Anticommuting sets for the transverse-field Ising model on an infinite decorated chain of four sites per cell

Each site has a spin ½ with Pauli matrices X, Y, Z, and a string is a product of these. H is the sum of h over all shifts of the site numbers by multiples of 4. Enclose the ground-state energy per cell, e₀, for
  (a) h = Z₁Z₃ + Z₂Z₃ + Z₃Z₄ + Z₄Z₆ + Z₄Z₇ + Z₄Z₈ − 2X₁ − 2X₂ − 2X₃ − 2X₄
  (b) h = −2Z₁Z₃ − 2Z₂Z₃ − 2Z₃Z₄ − 2Z₄Z₆ − 2Z₄Z₇ − 2Z₄Z₈ − X₁ − 3X₂ − X₃ − 3X₄
  (c) h = Z₁Z₃ − Z₂Z₃ − Z₃Z₄ + Z₄Z₆ − Z₄Z₇ − Z₄Z₈ − 2X₁ − X₂ − 3X₃ − 3X₄

Bounds are rounded outwards (lower ones down, upper ones up). Percentages come from the rounded numbers as printed.

(a) Giving each term its own lowest eigenvalue, e₀ ≥ −14. After averaging the state over shifts, a string and its shifts have the same mean. These terms anticommute:
  Z₁Z₃ with X₁, X₃
  Z₂Z₃ with X₂, X₃
  Z₃Z₄ with X₃, X₄
  Z₄Z₆ with X₄, X₆
  Z₄Z₇ with X₄, X₇
  Z₄Z₈ with X₄, X₈
A sum Σ aP of mutually anticommuting strings squares to Σ a², so it is at least −√(Σ a²). Splitting the terms into such groups,
  −2X₁ + Z₁Z₃ ≥ −√(4 + 1) = −√5
  −2X₂ + Z₂Z₃ ≥ −√(4 + 1) = −√5
  −2X₃ + Z₃Z₄ ≥ −√(4 + 1) = −√5
  −2X₄ + Z₄Z₆ ≥ −√(4 + 1) = −√5
  Z₄Z₇ + Z₄Z₈ ≥ −2 (term by term)
and e₀ ≥ −2 − 4√5 ≥ −10.9443.

Putting a = ⟨P⟩ gives Σ⟨P⟩² ≤ 1 on any such set. These inequalities can be added with weights, even where the sets overlap. The weighted sets
  4 × {Z₁Z₃, X₁}
  3 × {Z₂Z₃, X₂}
  3 × {Z₃Z₄, X₃}
  1 × {Z₄Z₆, X₄}
  2 × {Z₄Z₆, X₆}
  1 × {Z₄Z₇, X₄}
  2 × {Z₄Z₇, X₇}
  3 × {Z₄Z₈, X₄}
add up to 4⟨Z₁Z₃⟩² + 3⟨Z₂Z₃⟩² + 3⟨Z₃Z₄⟩² + 3⟨Z₄Z₆⟩² + 3⟨Z₄Z₇⟩² + 3⟨Z₄Z₈⟩² + 4⟨X₁⟩² + 5⟨X₂⟩² + 5⟨X₃⟩² + 5⟨X₄⟩² ≤ 19. By Cauchy–Schwarz, with each squared coupling divided by its coefficient in that sum,
  ⟨h⟩² ≤ 19·(1/4 + 1/3 + 1/3 + 1/3 + 1/3 + 1/3 + 4/4 + 4/5 + 4/5 + 4/5) = 6061/60,
so e₀ ≥ −10.0508.

For an upper bound, start from the state with X₁ = X₂ = X₃ = X₄ = 1, repeated every four sites. With c = cos θ and s = sin θ, U = exp(iθG/2) has U†PU = cP + i·sPG if P anticommutes with G. Apply U, with all its repeats, in turn for
  G = Z₁Y₃, c₁ = 24/25, s₁ = −7/25
  G = Z₃Y₄, c₂ = 24/25, s₂ = −7/25
  G = Y₂Z₃, c₃ = 24/25, s₃ = −7/25
Only products of the fixed strings have nonzero means in the starting state, so ⟨Z₁Z₃⟩ = s₁ = −7/25, ⟨Z₂Z₃⟩ = s₃ = −7/25, ⟨Z₃Z₄⟩ = s₂ = −7/25, ⟨Z₄Z₆⟩ = ⟨Z₄Z₇⟩ = ⟨Z₄Z₈⟩ = 0, ⟨X₁⟩ = c₁ = 24/25, ⟨X₂⟩ = c₃ = 24/25, ⟨X₃⟩ = c₁c₂c₃ = 13824/15625, ⟨X₄⟩ = c₂ = 24/25. This gives ⟨h⟩ = −7/25 − 7/25 − 7/25 − 2·(24/25) − 2·(24/25) − 2·(13824/15625) − 2·(24/25) ≤ −8.3694.

Hence −10.0508 ≤ e₀ ≤ −8.3694, a gap of 20% of the trial energy's depth below the spectrum's mean (at 0). A ring of 12 sites gives −8.613 (uncertified).

(b) Term by term, e₀ ≥ −20. Grouping the terms,
  −X₁ − 2Z₁Z₃ ≥ −√(1 + 4) = −√5
  −3X₂ − 2Z₂Z₃ ≥ −√(9 + 4) = −√13
  −X₃ − 2Z₃Z₄ ≥ −√(1 + 4) = −√5
  −3X₄ − 2Z₄Z₆ ≥ −√(9 + 4) = −√13
  −2Z₄Z₇ − 2Z₄Z₈ ≥ −4 (term by term)
and e₀ ≥ −4 − 2√5 − 2√13 ≥ −15.6833.

The weighted sets
  3 × {Z₁Z₃, X₁}
  1 × {Z₁Z₃, X₃}
  4 × {Z₂Z₃, X₂}
  2 × {Z₃Z₄, X₃}
  2 × {Z₃Z₄, X₄}
  4 × {Z₄Z₆, X₆}
  4 × {Z₄Z₇, X₄}
  4 × {Z₄Z₈, X₄}
add up to 4⟨Z₁Z₃⟩² + 4⟨Z₂Z₃⟩² + 4⟨Z₃Z₄⟩² + 4⟨Z₄Z₆⟩² + 4⟨Z₄Z₇⟩² + 4⟨Z₄Z₈⟩² + 3⟨X₁⟩² + 8⟨X₂⟩² + 3⟨X₃⟩² + 10⟨X₄⟩² ≤ 24. By Cauchy–Schwarz,
  ⟨h⟩² ≤ 24·(4/4 + 4/4 + 4/4 + 4/4 + 4/4 + 4/4 + 1/3 + 9/8 + 1/3 + 9/10) = 1043/5,
so e₀ ≥ −14.4430.

For an upper bound, take these blocks side by side (unnormalized, with Z = 1 on ↑), repeated every four sites:
  4|↑⟩ + |↓⟩ on site 1, with ⟨X₁⟩ = 8/17, ⟨Z₁⟩ = 15/17
  3|↑⟩ + |↓⟩ on site 2, with ⟨X₂⟩ = 3/5, ⟨Z₂⟩ = 4/5
  6|↑↑⟩ + |↓↑⟩ on sites 4 and 7, with ⟨X₄⟩ = 12/37, ⟨Z₄⟩ = ⟨Z₄Z₇⟩ = 35/37, ⟨X₇⟩ = 0, ⟨Z₇⟩ = 1
A term's mean is the product of its parts' means in the blocks. This gives ⟨h⟩ = −2·(15/17) − 2·(4/5) − 2·(35/37) − 2·(35/37)·(4/5) − 2·(35/37) − 2·(35/37)·(35/37) − 8/17 − 3·(3/5) − 3·(12/37) ≤ −13.6951.

Hence −14.4430 ≤ e₀ ≤ −13.6951, a gap of 5.5% of the trial energy's depth below the spectrum's mean (at 0). A ring of 12 sites gives −13.779.

(c) Term by term, e₀ ≥ −15. Grouping the terms,
  −2X₁ + Z₁Z₃ ≥ −√(4 + 1) = −√5
  −X₂ − Z₂Z₃ ≥ −√(1 + 1) = −√2
  −3X₃ − Z₃Z₄ ≥ −√(9 + 1) = −√10
  −3X₄ + Z₄Z₆ ≥ −√(9 + 1) = −√10
  −Z₄Z₇ − Z₄Z₈ ≥ −2 (term by term)
and e₀ ≥ −2 − √2 − √5 − 2√10 ≥ −11.9749.

The weighted sets
  4 × {Z₁Z₃, X₁}
  2 × {Z₂Z₃, X₂}
  1 × {Z₂Z₃, X₃}
  3 × {Z₃Z₄, X₃}
  3 × {Z₄Z₆, X₄}
  3 × {Z₄Z₇, X₇}
  3 × {Z₄Z₈, X₄}
add up to 4⟨Z₁Z₃⟩² + 3⟨Z₂Z₃⟩² + 3⟨Z₃Z₄⟩² + 3⟨Z₄Z₆⟩² + 3⟨Z₄Z₇⟩² + 3⟨Z₄Z₈⟩² + 4⟨X₁⟩² + 2⟨X₂⟩² + 7⟨X₃⟩² + 6⟨X₄⟩² ≤ 19. By Cauchy–Schwarz,
  ⟨h⟩² ≤ 19·(1/4 + 1/3 + 1/3 + 1/3 + 1/3 + 1/3 + 4/4 + 1/2 + 9/7 + 9/6) = 9899/84,
so e₀ ≥ −10.8557.

For an upper bound, start from the state with X₁ = X₂ = X₃ = X₄ = 1, repeated every four sites. Apply U, with all its repeats, in turn for
  G = Z₂Y₃, c₁ = 24/25, s₁ = 7/25
  G = Z₄Y₆, c₂ = 40/41, s₂ = −9/41
  G = Y₁Z₃, c₃ = 40/41, s₃ = −9/41
Then ⟨Z₁Z₃⟩ = s₃ = −9/41, ⟨Z₂Z₃⟩ = s₁c₂ = 56/205, ⟨Z₃Z₄⟩ = ⟨Z₄Z₇⟩ = ⟨Z₄Z₈⟩ = 0, ⟨Z₄Z₆⟩ = c₁s₂ = −216/1025, ⟨X₁⟩ = c₃ = 40/41, ⟨X₂⟩ = c₁c₂ = 192/205, ⟨X₃⟩ = c₁c₃ = 192/205, ⟨X₄⟩ = c₂ = 40/41. This gives ⟨h⟩ = −9/41 − 56/205 − 216/1025 − 2·(40/41) − 192/205 − 3·(192/205) − 3·(40/41) = −9561/1025 ≤ −9.3278.

Hence −10.8557 ≤ e₀ ≤ −9.3278, a gap of 16% of the trial energy's depth below the spectrum's mean (at 0). A ring of 12 sites gives −9.606.